Lower bounds from smaller clusters, for charges (+3, −2, −2, +2) of masses (5, 1.5, 1.5, 1) in a plane

Four point charges move in a continuous plane, with H = Σ pᵢ²/2mᵢ + Σᵢ<ⱼ qᵢqⱼ/rᵢⱼ and ħ = 1. Particles 1 to 4 have charges +3, −2, −2, +2 and masses 5, 1.5, 1.5, 1. E is the bottom of the spectrum, at zero total momentum, with identical particles symmetric in space. Labels such as 12 name groups of particles. Bound E by splitting H.

Bounds are rounded outwards (lower ones down, upper ones up), with each ν in the sums over pairs rounded down. Gaps, and percentages of them, come from the printed numbers.

If H is split into pieces, E is at least the sum of their ground energies. An attraction −g/r with kinetic energy νk²/2, where the momentum k is conjugate to the separation, has the ground energy −2g²/ν. An isolated pair has ν = 1/mᵢ + 1/mⱼ:
attracting pairs | g | ν | energy alone
12, 13 | 6 | 13/15 | −83.08
24, 34 | 4 | 5/3 | −19.2

Drop the repulsions (14, 23) and divide each particle's kinetic energy equally among its attractions. Rounded down, the pairs get ν₁₂ = ν₁₃ = 13/30; ν₂₄ = ν₃₄ = 5/6, so E ≥ −2[2 × 36/(13/30) + 2 × 16/(5/6)] ≥ −409.11. Better, particle 1 gives 0.5 to 12 and 0.5 to 13; 2 gives 0.99 to 12 and 0.01 to 24; 3 gives 0.99 to 13 and 0.01 to 34; 4 gives 0.5 to 24 and 0.5 to 34. Then ν₁₂ = ν₁₃ = 0.76; ν₂₄ = ν₃₄ = 0.5066, and E ≥ −2[2 × 36/0.76 + 2 × 16/0.5066] ≥ −315.81.

At zero total momentum p₁ can be eliminated, and any combination Σcₙpₙ with cⱼ − cᵢ = 1 (and c₁ = 0) is conjugate to the separation of i and j. A semidefinite program picks
k₁₂ = p₂ + 0.145p₃ + 0.343p₄, ν₁₂ = 0.794
k₁₃ = 0.145p₂ + p₃ + 0.343p₄, ν₁₃ = 0.794
k₂₄ = −0.24p₂ + 0.072p₃ + 0.76p₄, ν₂₄ = 0.876
k₃₄ = 0.072p₂ − 0.24p₃ + 0.76p₄, ν₃₄ = 0.876
To three decimals, Σνk² is 0.866p₂² + 0.866p₃² + 1.199p₄² + 0.4p₂·p₃ + 0.4p₂·p₄ + 0.4p₃·p₄, and twice the kinetic energy is 0.867p₂² + 0.867p₃² + 1.2p₄² + 0.4p₂·p₃ + 0.4p₂·p₄ + 0.4p₃·p₄. Unrounded, the latter minus the former is positive semidefinite. So E ≥ −2[2 × 36/0.794 + 2 × 16/0.876] ≥ −254.42.

A triple can also keep part of a repulsion. Each takes a positive part of the kinetic form, which fixes its three ν (rounded here, with their shares of the isolated values; the rest of each is spent in triples that lack that pair). Its energy is at least inf (hφ)/φ for its Hamiltonian h and any φ > 0 (Barta). Here log φ is a polynomial of 255 terms in compactified distances, and Bernstein expansions verify the infimum. With optimized shares:
123: potential −4.2/r₁₂ − 4.2/r₁₃ + 4/r₂₃, with ν₁₂ = 0.5670 (65%), ν₁₃ = 0.5670 (65%), ν₂₃ = 0.6543 (49%). Its pair 12 alone would have −62.22, and the triple is above −71.809.
124 (and likewise 134): potential −1.8/r₁₂ − 4/r₂₄ + 3/r₁₄, with ν₁₂ = 0.2956 (34%), ν₂₄ = 1.1379 (68%), ν₁₄ = 0.4407 (37%). Its pair 24 alone would have −28.12, and the triple is above −28.611.
No attraction goes to 234. So E ≥ −71.809 − 2 × 28.611 ≥ −129.04.

From above, 200 correlated Gaussians give E ≤ −120.16, in ball arithmetic. Relative to that energy:
pieces | E ≥ | gap | seconds
pairs, equal shares | −409.11 | 240% | –
pairs, tuned shares | −315.81 | 163% | –
pairs, mixed momenta | −254.42 | 112% | 0.03
triples | −129.04 | 7.4% | 110
Thus −129.04 ≤ E ≤ −120.16, from the row for triples. Triples close 93% of the gap that pairs leave.

The rest is uncertified. The triples' own trial energies add up to −127.47, so up to about 18% of their gap comes from bounding them, and the rest from the splitting. With the repulsions dropped, the best triples would give about −247. In the Gaussian state the repulsion is 33.2 (14) and 43.2 (23), or 57% of the pairs' gap of 134.26. Each triple's mean in that state exceeds its bound. The last column is the loss, relative to |E|, of the best splitting without that triple and its copies.
triple | mean | excess, over all copies | loss without it
123 | −69.087 | 2.722 | 37%
124 (×2) | −25.537 | 6.148 | 47%

The relaxations' optimal ⟨1/r⟩, beside the Gaussian state's:
pairs | coupling | pairs' optimum | triples' optimum | Gaussians
12, 13 | −6 | 30.2 | 21 | 21.9
14 | +6 | dropped | 5.8 | 5.54
23 | +4 | dropped | 9.2 | 10.8
24, 34 | −4 | 18.3 | 8.9 | 6.74